Ground-state bootstrap of a circuit of four Josephson junctions on three islands

Superconducting islands 1, 2 and 3 and the ground, 0, are joined by the junctions 1–2, 2–0, 2–3 (area 0.5, flux phase π) and 3–0 (area 0.5). A junction of the default area, 1, has capacitance C and Josephson energy 15, in units of e²/2C. A further capacitance C joins 1–3. H = 4nᵀc⁻¹n + V, where c is the capacitance matrix in units of C, nⱼ = −i ∂/∂φⱼ counts Cooper pairs, with no cut-off, and
  V = −15 cos φ₂ − 7.5 cos φ₃ − 15 cos(φ₁ − φ₂) + 7.5 cos(φ₂ − φ₃).
Bound the ground energy E₀ on both sides.

Bounds, including derived ones, are rounded outwards (lower ones down, upper ones up). Gaps and growth factors come from the printed numbers.

Here c = [2, −1, −1; −1, 2.5, −0.5; −1, −0.5, 2], so the charging energy is 4.75n₁² + 5n₁n₂ + 6n₁n₃ + 3n₂² + 4n₂n₃ + 4n₃². The ground state is invariant under (φ₁, φ₂, φ₃) → (−φ₁, −φ₂, −φ₃). For an angle θ, write i[H, θ] = 2κm with [θ, m] = i, and V′ = i[m, V]. The stationarity of m sin tθ is the recursion 2κt⟨m cos tθ m⟩ = ⟨V′ sin tθ⟩ − ½κt³⟨cos tθ⟩. For instance, at t = 1:
  θ = φ₁ − φ₂: κ = 2.75, m = (9n₁ − 2n₂ + 4n₃)/11, V′ = (−30 sin φ₂ + 30 sin φ₃ + 165 sin(φ₁ − φ₂) + 45 sin(φ₂ − φ₃))/11
    ⟨m cos θ m⟩ = (660 + 120⟨cos φ₁⟩ − 180⟨cos(φ₁ − φ₃)⟩ − 121⟨cos(φ₁ − φ₂)⟩ − 120⟨cos(φ₁ − φ₂ + φ₃)⟩ + 120⟨cos(φ₁ − φ₂ − φ₃)⟩ − 120⟨cos(φ₁ − 2φ₂)⟩ − 660⟨cos(2φ₁ − 2φ₂)⟩ + 180⟨cos(φ₁ − 2φ₂ + φ₃)⟩)/484
  θ = φ₂: κ = 3, m = (5n₁ + 6n₂ + 4n₃)/6, V′ = 15 sin φ₂ + 5 sin φ₃ − 2.5 sin(φ₁ − φ₂) − 2.5 sin(φ₂ − φ₃)
    ⟨m cos θ m⟩ = (30 + 5⟨cos φ₁⟩ − 6⟨cos φ₂⟩ − 5⟨cos φ₃⟩ − 30⟨cos 2φ₂⟩ − 10⟨cos(φ₂ + φ₃)⟩ + 10⟨cos(φ₂ − φ₃)⟩ − 5⟨cos(φ₁ − 2φ₂)⟩ + 5⟨cos(2φ₂ − φ₃)⟩)/24

For a real periodic F, H is the local energy ε = (H exp F)/exp F plus a positive form in the operators ∂ⱼ − ∂ⱼF. Take
  F = 1.3 cos φ₂ + 0.5 cos φ₃ + 1.4 cos(φ₁ − φ₂) − 0.7 cos(φ₂ − φ₃)
  ∂₁F = −1.4 sin(φ₁ − φ₂)
  ∂₂F = −1.3 sin φ₂ + 1.4 sin(φ₁ − φ₂) + 0.7 sin(φ₂ − φ₃)
  ∂₃F = −0.5 sin φ₃ − 0.7 sin(φ₂ − φ₃)
  ε = −6.465 − 0.91 cos φ₁ − 10.4 cos φ₂ − 4.59 cos φ₃ + 1.47 cos(φ₁ − φ₃) − 11.15 cos(φ₁ − φ₂) + 2.535 cos 2φ₂ + 1.3 cos(φ₂ + φ₃) + 4.1 cos(φ₂ − φ₃) + 0.5 cos 2φ₃ + 0.7 cos(φ₁ − φ₂ + φ₃) − 0.7 cos(φ₁ − φ₂ − φ₃) + 0.91 cos(φ₁ − 2φ₂) − 0.91 cos(2φ₂ − φ₃) − 0.7 cos(φ₂ − 2φ₃) + 2.695 cos(2φ₁ − 2φ₂) − 1.47 cos(φ₁ − 2φ₂ + φ₃) + 0.735 cos(2φ₂ − 2φ₃)
A sum of squares proves ε ≥ −24.1, so E₀ ≥ −24.1.

At level L, an operator O combines products of up to L of V's exponentials, and of up to L − 1 with one nⱼ. Every state has ⟨O†O⟩ ≥ 0, and the ground state is stationary and has ⟨O†[H, O]⟩ ≥ 0 too. The least and greatest ⟨H⟩ that they allow bound E₀, by exactly checked semidefinite duals. The gap is from the lower bound to the best trial energy, relative to the zero-point energy, E₀ − min V ≈ 9.84.

L | operators | lower, from ⟨O†O⟩ alone | lower | upper | gap | seconds
1 | 12 | −23.43 | −23.00 | none | 0.098 | 0.06
2 | 62 | −22.103 | −22.056 | −19.45 | 0.0022 | 6

Trial states give E₀ ≤ −18.28 (a product state) and E₀ ≤ −22.034 (all |nⱼ| ≤ 9). With constraints left out at level 2:

restriction | lower | distance from the best trial energy grows by
no exponential multiplies an nⱼ | −22.20 | ×7.5
only multiples of one term's angle | −22.076 | ×1.9
⟨O†[H, O]⟩ ≥ 0 only at level 1, stationarity kept | −22.100 | ×3.0
no product of two exponentials | −22.15 | ×5.3
no new operator uses φ₂ − φ₃ | −22.119 | ×3.9

The constraints bound other means too. The last two columns are uncertified.

mean of | certified at level 2, with ⟨H⟩ ≤ the trial energy | an optimum of ⟨O†O⟩ ≥ 0 at level 1 | product state
cos(φ₁ − φ₂) | [0.8473, 0.8506] | 0.85 | 0.69
cos φ₂ | [0.769, 0.784] | 0.74 | 0.88
cos(φ₂ − φ₃) | [−0.34, −0.19] | −0.29 | 0.19
cos φ₃ | [−0.07, 0.06] | 0.14 | 0.22
n₁² | [0.775, 0.797] | 0.68 | 0.52
n₁n₂ | [−0.695, −0.672] | −0.58 | 0 within 10⁻⁴
n₃² | [0.101, 0.164] | 0.15 | 0.025

O = −0.5 sin φ₂ + 0.5 sin φ₃ + 0.1 sin(φ₁ − φ₂) − sin(φ₂ − φ₃) has zero mean, ⟨O[H, O]⟩ ≤ 3.019 and ⟨O²⟩ ≥ 1.429, so E₁ − E₀ ≤ 2.113 (diagonalization gives 1.432). With a flux phase of 0 on junction 2–3 instead, level 2 and a trial state put E₀ in [−31.5695, −31.5615], lower by at least 9.50. The harmonic approximation min V + ½Σω, with min V ≈ −31.875 and ω ≈ 3.70, 8.66, 9.94, gives −20.725, which is provably too high.